Quantum bond vibrations in a C₂₀H₁₄ skeleton with two six-membered rings, one seven-membered ring and one eight-membered ring

In a Su–Schrieffer–Heeger model without Coulomb terms, 20 π electrons in all, each of spin ½, move on 20 carbon atoms, bonded along 1–2–3–4–5–6–7–8–1, 4–12–13–14–15–16–17–18–19–20–10–11–12, 5–9–10, 11–17. The one-electron matrix h has −t on each of the 23 bonds, and each t is the coordinate of its own untruncated oscillator, with the potential (t − 1)²/κ and the quantum ω. In units of an unstrained bond's hopping, κ = 0.4 and ω = 0.1. Enclose the ground energy E, counted from the free oscillators' zero-point energy.

Bounds are rounded outwards (lower ones down, upper ones up), and both terms of a bond's energy are rounded so as to lower it. The tables' gaps come from the printed numbers.

At t = 1, det(x + h) = x²⁰ − 23x¹⁸ + 221x¹⁶ − 1161x¹⁴ − 2x¹³ + 3655x¹² + 26x¹¹ − 7086x¹⁰ − 132x⁹ + 8333x⁸ + 328x⁷ − 5581x⁶ − 402x⁵ + 1832x⁴ + 204x³ − 199x² − 16x + 4. The occupied Hückel levels are −2.507, −2.070, −1.799, −1.688, −1.487, −1.255, −1.159, −1.063, −0.353, −0.118, which give −26.998. A Lewis structure that doubles 1–8, 2–3, 4–12, 5–9, 6–7, 10–20, 11–17, 13–14, 15–16, 18–19, at t = 1.4, gives E ≤ −10·2.4 = −24.

At any geometry the electrons' energy is at least −tr|X|, with X = h − μ, and tr|X| ≤ tr(A + XA⁻¹X)/2 for every matrix A > 0. That is quadratic in the t's, so H lies above a set of softened harmonic oscillators. For μ = 0 and a diagonal A, each atom adds −A/2. A bond gains −ct², with c the mean of 1/A on its two atoms, and its ground energy is −c/(1 − κc) + (ω/2)(√(1 − κc) − 1).
A = 1.9, as in McClelland's bound, gives E ≥ −20·0.95 − 23(0.6667 + 0.0056) = −34.4629. Better, take A = 1.8 on the 14 atoms with two bonds and 2.2 on the six atoms with three bonds:
ten bonds of type 2–2: c = 5/9, 1 − κc = 7/9, energy −0.7143 − 0.006
eight bonds of type 2–3: c = 50/99, 1 − κc = 79/99, energy −0.633 − 0.0054
five bonds of type 3–3: c = 5/11, 1 − κc = 9/11, energy −0.5556 − 0.0048
So E ≥ −(14·1.8 + 6·2.2)/2 − 10·0.7203 − 8·0.6384 − 5·0.5604 = −34.3122.

From above, relaxing the bonds to t = 1 + κp, with p the bond order, moves the levels to −3.06, −2.55, −2.24, −2.10, −1.86, −1.53, −1.43, −1.33, −0.49, −0.25, at an elastic cost of 3.354. From the unrounded levels, that determinant gives E ≤ −30.316, and mixing in states with one phonon and one electron–hole pair gives E ≤ −30.367 (40 ms). The unrounded levels' HOMO–LUMO gap goes from 0.327 to 0.609. The tables give upper minus lower bound relative to the upper bound's gain over Hückel, here 3.369. The choice A = |X|, with μ at the Fermi level, makes the inequality exact at one geometry. At the relaxed one its diagonal is 1.59, 1.59, 1.55, 1.85, 1.93, 1.53, 1.62, 1.57, 1.53, 1.97, 1.87, 1.89, 1.57, 1.61, 1.63, 1.56, 1.94, 1.59, 1.69, 1.59. The first two rows are worked above, and each later bound is a separate certificate with a full matrix A.
A | E ≥ | gap
a number | −34.4629 | 122%
by number of bonds | −34.3122 | 117%
|X| with every t ≈ 1.23 | −31.330 | 29%
|X| at the relaxed geometry | −30.562 | 5.8%
optimized (90 ms) | −30.555 | 5.6%

At the relaxed geometry the comparison potential touches the true one and is convex, so for classical nuclei that geometry is the global minimum (to 10⁻⁶ in energy). The optimized A leaves frequencies of 0.60 to 0.90 times ω. Against the determinant it loses 0.239, 2.5% of that in the potential's minimum and 97.5% in zero-point energy, while the phonon admixture gains 0.051. Uncertified:
bonds | Hückel p | relaxed t | mean t in the lower bound
1–2, 12–13 | 0.51 | 1.18 | 1.19
1–8, 2–3, 15–16 | 0.75 | 1.32 | 1.31
3–4 | 0.47 | 1.17 | 1.18
4–5 | 0.48 | 1.19 | 1.19
4–12 | 0.59 | 1.25 | 1.24
5–6 | 0.41 | 1.14 | 1.15
5–9 | 0.70 | 1.29 | 1.28
6–7 | 0.78 | 1.33 | 1.32
7–8 | 0.49 | 1.17 | 1.18
9–10 | 0.50 | 1.20 | 1.20
10–11 | 0.54 | 1.22 | 1.22
10–20 | 0.58 | 1.23 | 1.23
11–12 | 0.47 | 1.19 | 1.19
11–17 | 0.53 | 1.21 | 1.21
13–14 | 0.74 | 1.31 | 1.31
14–15 | 0.54 | 1.20 | 1.20
16–17 | 0.48 | 1.18 | 1.18
17–18 | 0.60 | 1.25 | 1.25
18–19 | 0.66 | 1.26 | 1.26
19–20 | 0.67 | 1.28 | 1.27

one change | range of relaxed t | E ≥, relaxed A | E ≥, optimized A | E ≤ | gap
ω = 0.03 | as above | −30.390 | −30.390 | −30.332 | 1.7%
ω = 0.3 | as above | −31.052 | −31.002 | −30.453 | 16%
ω = 0.5 | as above | −31.542 | −31.417 | −30.525 | 25%
ω = 1 | as above | −32.768 | −32.370 | −30.665 | 46%
κ = 0.1 | 1.04 to 1.08 | −27.895 | −27.894 | −27.836 | 6.9%
κ = 0.2 | 1.08 to 1.16 | −28.787 | −28.784 | −28.677 | 6.4%
κ = 0.3 | 1.11 to 1.25 | −29.675 | −29.670 | −29.520 | 5.9%
κ = 1.2 | 1.35 to 2.08 | −37.672 | −37.662 | −37.268 | 3.8%
κ = 1.5 | 1.41 to 2.37 | −40.369 | −40.358 | −39.913 | 3.4%